Lowest energy at 3 flux quanta per cell in a rectangular lattice with plane group pm

A spinless charge in the infinite plane has H = (−i∇ − A)² + V, with

V = −0.2 C₁ + 0.1 C₂ + 0.1 C₃
C₁ = cos x
C₂ = cos y
C₃ = cos x sin y

The coordinates are the phases bᵢ·r of the cell's reciprocal basis, so ∇² = ∂x² + 2∂y², with energies in units of ħ²b₁²/2m. Reciprocal vectors G = (h, j) have integer entries, and |G|² = h² + 2j². Lengths are in units of 1/b₁. The field B = curl A is uniform, and B times the cell's area is 2π × 3. Bound the bottom E₀ of the spectrum.

Bounds are rounded outwards (lower ones down, upper ones up) unless marked ≈, and the factors exp(−X/2) and √(1 − exp(−X)) below are rounded up. Percentages come from the printed numbers.

The cell's area is 4π²/√2, so B ≈ 0.6752372, and without V the Landau levels are (2n + 1)B. Term by term V ≥ −(0.2×1 + 0.1×1 + 0.1×1) = −0.4, and subdividing the cell proves V ≥ v = −0.342. Hence E₀ ≥ B + v ≥ 0.333. By the diamagnetic inequality, E₀ is also at least its value with no field, which plane waves put above −0.024. To mix the two, let K = (−i∇ − A)² ≥ B and write H = 0.9K + (0.1K + V). The bracket is at least the bottom of −0.1∇² + V, which plane waves put above −0.142. So E₀ ≥ 0.9B − 0.142 ≥ 0.465, better than either.

Let P project on the lowest Landau level. It turns a wave exp(iG·r) into exp(−X/2) times a unitary, with X = |G|²/2B. These are the waves of V and V²:

wave | G² | sum of coefficients' sizes ≤ | X | exp(−X/2) ≤
C₁ | 1 | 1 | 0.740 | 0.691
C₂ | 2 | 1 | 1.481 | 0.477
C₃ | 3 | 1 | 2.22 | 0.330
C₄ = sin y | 2 | 1 | 1.481 | 0.477
C₅ = cos x cos y | 3 | 1 | 2.22 | 0.330
C₆ = cos 2x | 4 | 1 | 2.96 | 0.228
C₇ = cos 2x sin y | 6 | 1 | 4.44 | 0.109
C₈ = cos 2y | 8 | 1 | 5.92 | 0.052
C₉ = cos x sin 2y | 9 | 1 | 6.66 | 0.036
C₁₀ = cos 2x cos 2y | 12 | 1 | 8.89 | 0.012

So ‖PVP‖ ≤ 0.2×0.691 + 0.1×0.477 + 0.1×0.33 = 0.2189. Each wave leaks out of the level with amplitude √(1 − exp(−X)), so the squared coupling to higher levels is at most (0.2×0.724 + 0.1×0.879 + 0.1×0.945)² ≤ 0.1071. It's also at most ‖PV²P‖, and
V² = 0.0275 − 0.02 C₄ − 0.04 C₅ + 0.0225 C₆ − 0.02 C₇ + 0.0025 C₈ + 0.01 C₉ − 0.0025 C₁₀
makes that at most 0.0275 + 0.02×0.477 + 0.04×0.33 + 0.0225×0.228 + 0.02×0.109 + 0.0025×0.052 + 0.01×0.036 + 0.0025×0.012 ≤ 0.0581. The two blocks of H are at least B − 0.2189 ≥ 0.4563 and 3B + v ≥ 1.6837. The 2×2 matrix with that diagonal and squared coupling 0.0581 gives E₀ ≥ 0.410, which is no improvement. From above, the level's Gaussian state damps each wave by exp(−X). Centred at (0, 7/6)π, where C₁ ≈ 1.00, C₂ ≈ −0.87 and C₃ ≈ −0.50, it gives E₀ ≤ 0.555.

The unitaries for (1, 0) and (0, 1) commute up to exp(±2πi × 1/3), so they reduce to 3×3 clock and shift matrices, times phases exp(iθ₁) and exp(iθ₂). Now let P keep N levels. At each θ, Ritz's method gives an upper bound. Any E < (2N + 1)B + v is a lower one if no eigenvalue falls below it on subtracting [PV²P − (PVP)²]/[(2N + 1)B + v − E] (Schur). The best state's energy is stationary in θ, so a grid of half-spacing δ misses it by at most ½Σ|V(G)|(|h| + |j|)²δ² ≈ 0.350δ², an allowance that the lower bounds include.

N | (2N + 1)B + v | E₀ ≥ | E₀ ≤ | width/(B − E₀) | allowance for θ | time
1 | 1.68 | 0.518 | 0.531 | 8.6% | 0.00013 | 0.2 s
2 | 3.03 | 0.5235 | 0.5276 | 2.7% | 1.5×10⁻⁵ | 0.3 s
4 | 5.74 | 0.52414 | 0.52431 | 0.11% | 1.5×10⁻⁵ | 0.3 s
8 | 11.14 | 0.524163 | 0.524179 | 0.011% | 1.5×10⁻⁵ | 0.6 s

So 0.524163 ≤ E₀ ≤ 0.524179, and the lattice lowers the energy by between 0.151058 and 0.151075. The lowest level's upper bound alone finds 95% of the proved 0.151058. At other fields:

flux quanta | B | E₀ | B − E₀
0 | 0 | [−0.024, −0.023] | [0.023, 0.024]
2 | 0.4502 | [0.322, 0.324] | [0.126, 0.129]
3 | 0.6752372 | [0.524163, 0.524179] | [0.151058, 0.151075]
6 | 1.3505 | [1.147, 1.149] | [0.201, 0.204]